A ring of 19 squares around 1/10 of a flux quantum

· · A · · ·
B C D E F G
H ○ ○ I J ·
K L M N O ·
P Q R S · ·

A flux f = 1/10 threads the hole ○, and the lettered unit squares are field-free, with Neumann walls. Bound the lowest eigenvalue λ₁ of the continuum magnetic Laplacian.

Bounds, including those on the difference between two levels, are rounded outwards (lower ones down, upper ones up). Gaps and that difference come from the printed bounds.

For an upper bound, let ψ have constant modulus, and let its phase change only across the strips from the hole to the outside: C and H of length 1; AD, IJ, LQ and MR of length 2. They add like resistors, to Σ1/length = 4, so λ₁ ≤ (π/5)²/(19×4) ≤ 0.00520.

From below, split ψ into its means on the squares and a remainder, which costs at least π². That gives 1/λ₁ ≤ 1/a + 1/π², where a is the lowest level of the squares' graph Laplacian, with the phase π/5 on KL and PQ. Less 0.00252, that matrix has these Gaussian pivots:

square | neighbours | diagonal | pivot
A | D | 0.99748 | 0.997
B | C H | 1.99748 | 1.997
C | B D | 1.99748 | 1.497
D | A C E | 2.99748 | 1.327
E | D F I | 2.99748 | 2.244
F | E G J | 2.99748 | 2.552
G | F | 0.99748 | 0.606
H | B K | 1.99748 | 1.209
I | E J N | 2.99748 | 2.406
J | F I O | 2.99748 | 1.649
K | H L P | 2.99748 | 2.155
L | K M Q | 2.99748 | 2.533
M | L N R | 2.99748 | 2.603
N | I M O S | 3.99748 | 3.007
O | J N | 1.99748 | 0.795
P | K Q | 1.99748 | 1.420
Q | L P R | 2.99748 | 1.464
R | M Q S | 2.99748 | 1.392
S | N R | 1.99748 | 0.00012

All 19 are positive, so a > 0.00252 and λ₁ ≥ 0.00251. On Crouzeix–Raviart triangles of diameter h:

h | edges | Liu's bound | linear Ritz | gap/Ritz | time
1 | 128 | 0.00273 | 0.00343 | 20% | 10 ms
1/2 | 484 | 0.00291 | 0.00320 | 9.1% | 30 ms
1/4 | 1880 | 0.00299 | 0.00311 | 3.9% | 50 ms
1/8 | 7408 | 0.003024 | 0.003070 | 1.5% | 0.2 s

Given Liu's bound on a higher level, Lehmann–Goerisch with quartic elements encloses two.

f | graph bound | given | λ₁ | λ₂ | strips' bound
1/16 | 0.000988 | λ₃ ≥ 0.349 | 0.001193 to 0.001194 | 0.2548 to 0.2549 | π²/4864 ≤ 0.00203
1/10 | 0.00251 | λ₃ ≥ 0.362 | 0.003046 to 0.003047 | 0.2423 to 0.2424 | π²/1900 ≤ 0.00520
1/8 | 0.00392 | λ₃ ≥ 0.371 | 0.004748 to 0.004750 | 0.2328 to 0.2329 | π²/1216 ≤ 0.00812
1/4 | 0.0152 | λ₃ ≥ 0.423 | 0.01854 to 0.01855 | 0.1827 to 0.1828 | π²/304 ≤ 0.0325
3/8 | 0.0321 | λ₃ ≥ 0.465 | 0.03903 to 0.03904 | 0.1383 to 0.1384 | 9π²/1216 ≤ 0.0731
7/16 | 0.0402 | λ₃ ≥ 0.478 | 0.04888 to 0.04889 | 0.1223 to 0.1224 | 49π²/4864 ≤ 0.0995
1/2 | 0.0440 | λ₃ ≥ 0.482 | 0.05338 to 0.05339 | 0.1157 to 0.1158 | π²/76 ≤ 0.130

At f = 1/2 they avoid crossing by 0.0623 to 0.0625, and the lower quartic state has these probabilities, in percent and uncertified:

  ·   · 2.9   ·   ·   ·
0.1 0.6 2.8 5.7 7.5 8.3
1.1   ○   ○ 6.9 7.8   ·
3.5 5.1 6.7 7.6 8.1   ·
4.9 5.8 6.9 7.7   ·   ·